What spin conditions add to a lower bound

Example 1: H₃C···H···PH₂ with H1 2.37 Å from C and 1.39 Å from P, in STO-3G

The reacting complex H₃C···H···PH₂, with H1 2.37 Å from C and 1.39 Å from P, in a straight line. Its nuclei are fixed at these points, in Å:
H1 −0.069 0 −0.051
C 0.005 0 −2.42
H3 −0.69 0.736 −2.803
H4 −0.268 −0.98 −2.79
H5 1.007 0.244 −2.75
P −0.113 0 1.338
H7 0.844 −1 1.423
H8 0.844 1 1.423
We keep 15 electrons in 14 localized ROHF/STO-3G orbitals of the doublet, and freeze 12 core electrons. Filled in Hartree–Fock: 1 = σ(H1–P), 2 = σ(C–H3), 3 = σ(C–H4), 4 = σ(C–H5), 5 = sp(P), 6 = σ(P–H7), 7 = σ(P–H8). Half filled: 8 = sp(C). Empty: 9 = σ*(H1–P), 10 = σ*(C–H3), 11 = σ*(C–H4), 12 = σ*(C–H5), 13 = σ*(P–H7), 14 = σ*(P–H8).

H is the Hamiltonian in these orbitals, defined by its integrals rounded to doubles, and E(doublet), E(quartet) and E(sextet) are its lowest energies at those spins, in this finite basis and not the continuum. Energies are in millihartree, measured from the Hartree–Fock energy, rounded to −377.70215 hartree. Hartree–Fock means the solution that our iterations reach, which need not be the lowest. Bounds are proved, rounding errors included, and other numbers are only computed. The bounds are rounded outwards, and the windows between them come from the printed numbers. A solve can stop short of its optimum, usually by under 0.1 millihartree, so two solves of the same program can differ slightly. Where a solve falls just short of another with the same or fewer conditions, we may give the higher bound for both.

A lower bound L comes from a semidefinite program that writes H − L as a sum of squares, plus terms that vanish at this electron number and spin. The P, Q and G conditions supply the squares O†O in which O is a sum of terms a_p a_q (P), of terms a†_p a†_q (Q), or of terms a†_p a_q and a constant (G). The T2′ condition supplies (C + u)†(C + u) + (C + v)(C + v)†, whose three-body parts cancel. Here C is a sum of cubic terms a†_p a_q a_r, and u and v are sums of single annihilators. The T1 condition supplies C†C + CC† with C a sum of terms a_p a_q a_r. The dual program minimizes the energy over one- and two-electron density matrices that give the vanishing terms a zero mean and no allowed square a negative one. No real state need have these relaxed density matrices.

Upper bounds come from selected-CI trial states of up to about a million determinants. For each state we try two or more choices of orbitals and starting point, suggested by a rough solve at its spin with the part of T2′ defined below, and keep the most promising. The number in brackets after each upper bound is the state's second-order perturbation correction, which estimates how far the bound is from the truth, unless the search has missed a lower state. Where a second-order correction has too many terms to sum, we estimate it from a random sample of them. After the rough solve, each solve starts near the trial state's density matrices or from an earlier solution, so a relaxed value that hardly affects the lower bound can stay too close to the trial state's.

The vanishing terms have the form X Y, where Y annihilates the state and X is any one-electron operator or constant. Y = N̂ − N is always available. What else we may use depends on which state of total spin S we choose to describe.
- None of them. We average over a spin multiplet and say nothing of its S. The density matrices are then spin-symmetric, which makes the program small, but the bound holds for all spins at once.
- S_z. We take a state with S_z = S and use Y = N̂↑ − N↑ and N̂↓ − N↓. That takes about three times as many variables, and the bound holds for every spin from S up.
- Mean of S². We average over the multiplet, and use Y = Ŝ² − S(S + 1) with a constant X, which keeps the program small.
- Highest weight. We take the state with S_z = S, and use Y = S₊ as well.
Below, T2′ means its doublet part, in which C has spin ½, for a singlet or an average, and otherwise its terms that change S_z by ½. All cubic conditions means T1 and the whole of T2′. Where the relaxed occupations differ greatly from the trial state's, either the search for a trial state has missed a lower state, or the conditions don't fix the occupations, as often happens when several states have similar energies.

To gauge the correlation, we look at some of the strongest pair excitations, which move both electrons of a filled orbital i to an empty one a. Each couples to Hartree–Fock by K = (ia|ia) and lies Δ above it, so mixing in that one alone changes the energy by Δ/2 − √(Δ²/4 + K²).
Pair excitations: σ(P–H7) → σ*(P–H7) has K = 145 and Δ = 1405, which give −14.8; σ(H1–P) → σ*(H1–P) has K = 146 and Δ = 1434, which give −14.7; σ(C–H5) → σ*(C–H5) has K = 159 and Δ = 1800, which give −13.9.

The doublet, with S(S + 1) = 0.75, has E(doublet) ≤ −121.24 (−0.01).
spin condition | squares | relaxed ⟨Ŝ²⟩ | E(doublet) ≥ | window
none | P, Q and G | 0.69 | −155.97 | 34.73
none | with T2′ | 0.75 | −121.81 | 0.57
none | with all cubic conditions | 0.75 | −121.81 | 0.57
S_z | P, Q and G | 0.76 | −145.97 | 24.73
S_z | with T2′ | 0.75 | −121.50 | 0.26
mean of S² | P, Q and G | 0.75 | −155.90 | 34.66
mean of S² | with T2′ | 0.75 | −121.81 | 0.57
mean of S² | with all cubic conditions | 0.75 | −121.81 | 0.57
highest weight | P, Q and G | 0.75 | −145.69 | 24.45
highest weight | with T2′ | 0.75 | −121.49 | 0.25
Some orbitals' occupations and spin densities n↑ − n↓, with the highest-weight condition:
orbital | trial state | relaxed, with P, Q and G | relaxed, with T2′
σ(H1–P) | 1.97, 0.00 | 1.97, 0.00 | 1.97, 0.00
sp(C) | 1.00, 0.99 | 1.01, 0.97 | 1.00, 0.99
σ*(H1–P) | 0.03, 0.00 | 0.04, 0.00 | 0.03, 0.00
σ*(P–H7) | 0.03, 0.00 | 0.04, 0.00 | 0.03, 0.00
σ*(P–H8) | 0.03, 0.00 | 0.04, 0.00 | 0.03, 0.00

The quartet, with S(S + 1) = 3.75, has E(quartet) ≤ 254.31 (−0.02).
spin condition | squares | relaxed ⟨Ŝ²⟩ | E(quartet) ≥ | window
S_z | P, Q and G | 3.78 | 224.63 | 29.68
S_z | with T2′ | 3.75 | 253.67 | 0.64
mean of S² | P, Q and G | 3.75 | −28.52 | 282.83
mean of S² | with T2′ | 3.75 | 70.20 | 184.11
mean of S² | with all cubic conditions | 3.75 | 71.42 | 182.89
highest weight | P, Q and G | 3.75 | 225.33 | 28.98
highest weight | with T2′ | 3.75 | 253.73 | 0.58
Some orbitals' occupations and spin densities n↑ − n↓, with the highest-weight condition:
orbital | trial state | relaxed, with P, Q and G | relaxed, with T2′
sp(P) | 1.22, 0.77 | 1.24, 0.75 | 1.23, 0.77
σ(P–H7) | 1.87, 0.11 | 1.87, 0.10 | 1.88, 0.11
σ(P–H8) | 1.87, 0.11 | 1.87, 0.10 | 1.87, 0.12
sp(C) | 1.00, 0.99 | 1.00, 0.98 | 1.00, 0.99
σ*(H1–P) | 0.03, 0.01 | 0.24, 0.20 | 0.04, 0.02
σ*(P–H7) | 0.52, 0.49 | 0.43, 0.39 | 0.50, 0.47
σ*(P–H8) | 0.52, 0.49 | 0.43, 0.39 | 0.53, 0.50

The sextet, with S(S + 1) = 8.75, has E(sextet) ≤ 677.02 (−0.01).
spin condition | squares | relaxed ⟨Ŝ²⟩ | E(sextet) ≥ | window
S_z | P, Q and G | 8.76 | 657.87 | 19.15
S_z | with T2′ | 8.75 | 676.76 | 0.26
mean of S² | P, Q and G | 8.75 | 282.76 | 394.26
mean of S² | with T2′ | 8.75 | 408.26 | 268.76
mean of S² | with all cubic conditions | 8.75 | 410.04 | 266.98
highest weight | P, Q and G | 8.75 | 658.09 | 18.93
highest weight | with T2′ | 8.75 | 676.76 | 0.26
Some orbitals' occupations and spin densities n↑ − n↓, with the highest-weight condition:
orbital | trial state | relaxed, with P, Q and G | relaxed, with T2′
σ(H1–P) | 1.93, 0.06 | 1.74, 0.24 | 1.92, 0.06
σ(C–H3) | 1.98, 0.00 | 1.97, 0.01 | 1.98, 0.00
sp(P) | 1.18, 0.82 | 1.18, 0.82 | 1.18, 0.82
σ(P–H7) | 1.43, 0.56 | 1.52, 0.47 | 1.44, 0.55
σ(P–H8) | 1.43, 0.56 | 1.52, 0.47 | 1.42, 0.57
sp(C) | 1.00, 0.99 | 1.00, 0.98 | 1.00, 0.99
σ*(H1–P) | 0.46, 0.43 | 0.56, 0.54 | 0.46, 0.43
σ*(P–H7) | 0.79, 0.78 | 0.74, 0.72 | 0.79, 0.77
σ*(P–H8) | 0.79, 0.78 | 0.74, 0.72 | 0.80, 0.79

The best bounds in each spin's table give 374.97 ≤ E(quartet) − E(doublet) ≤ 375.80 and 422.45 ≤ E(sextet) − E(quartet) ≤ 423.29. So the doublet is the lowest of these. The quartet's bound with the S_z condition, 253.67, covers every higher spin too, so the ground state of H is a doublet.

Example 2: NaC⁻ at 2.68 Å, in 6-31G*

The definitions and methods carry over from above, with every symbol now referring to this example.

NaC⁻, with its nuclei 2.68 Å apart along z. We keep 6 electrons in 26 localized ROHF/6-31G* orbitals of the triplet, and freeze 12 core electrons. Filled in Hartree–Fock: 1 = σ(Na–C), 2 = sp(C). Half filled: 3 = sp(Na), 4 = px(C). Empty: 5 = py(Na), 6 = px(Na), 7 = σ*(Na–C), 8 = py(C). Outer (empty, and beyond the valence shells): 9–17 = s, px, py, pz, dxy, dyz, dz², dxz, dx²−y² on Na; 18–26 = s, px, py, pz, dxy, dyz, dz², dxz, dx²−y² on C.

H is the Hamiltonian in these orbitals, defined by its integrals rounded to doubles, and E(singlet) and E(triplet) are its lowest energies at those spins, in this finite basis and not the continuum. Energies are in millihartree, measured from the Hartree–Fock energy, rounded to −199.48761 hartree.

- Singlet. We also use Y = S₊, S₋ and S_z, at no extra cost.

Pair excitations: sp(C) → py(C) has K = 87 and Δ = 589, which give −12.6; σ(Na–C) → py(C) has K = 52 and Δ = 517, which give −5.2; σ(Na–C) → σ*(Na–C) has K = 50 and Δ = 750, which give −3.3.

The singlet, with S(S + 1) = 0, has E(singlet) ≤ −122.00 (0.00).
spin condition | squares | relaxed ⟨Ŝ²⟩ | E(singlet) ≥ | window
singlet | P, Q and G | 0.00 | −168.98 | 46.98
singlet | with T2′ | 0.00 | −129.54 | 7.54
Some orbitals' occupations, with the singlet condition:
orbital | trial state | relaxed, with P, Q and G | relaxed, with T2′
σ(Na–C) | 1.55 | 1.52 | 1.55
sp(C) | 1.68 | 1.65 | 1.67
sp(Na) | 0.66 | 0.67 | 0.65
py(C) | 0.74 | 0.72 | 0.72

The triplet, with S(S + 1) = 2, has E(triplet) ≤ −173.59 (−0.01).
spin condition | squares | relaxed ⟨Ŝ²⟩ | E(triplet) ≥ | window
none | P, Q and G | 2.24 | −211.15 | 37.56
none | with T2′ | 2.09 | −177.91 | 4.32
none | with all cubic conditions | 2.07 | −177.65 | 4.06
S_z | P, Q and G | 3.24 | −201.18 | 27.59
S_z | with T2′ | 2.39 | −176.09 | 2.50
mean of S² | P, Q and G | 2.00 | −211.10 | 37.51
mean of S² | with T2′ | 2.00 | −177.88 | 4.29
mean of S² | with all cubic conditions | 2.00 | −177.63 | 4.04
highest weight | P, Q and G | 2.00 | −195.65 | 22.06
highest weight | with T2′ | 2.00 | −175.13 | 1.54
Some orbitals' occupations and spin densities n↑ − n↓, with the highest-weight condition:
orbital | trial state | relaxed, with P, Q and G | relaxed, with T2′
σ(Na–C) | 1.49, 0.36 | 1.48, 0.34 | 1.49, 0.36
sp(C) | 1.59, 0.29 | 1.58, 0.27 | 1.59, 0.29
sp(Na) | 0.85, −0.41 | 0.86, −0.31 | 0.86, −0.39
px(C) | 0.98, 0.86 | 0.94, 0.80 | 0.97, 0.85
py(Na) | 0.07, 0.06 | 0.10, 0.09 | 0.08, 0.06
py(C) | 0.92, 0.79 | 0.88, 0.73 | 0.91, 0.78

The best bounds in each spin's table give −53.13 ≤ E(triplet) − E(singlet) ≤ −44.05. So the triplet is the lowest of these.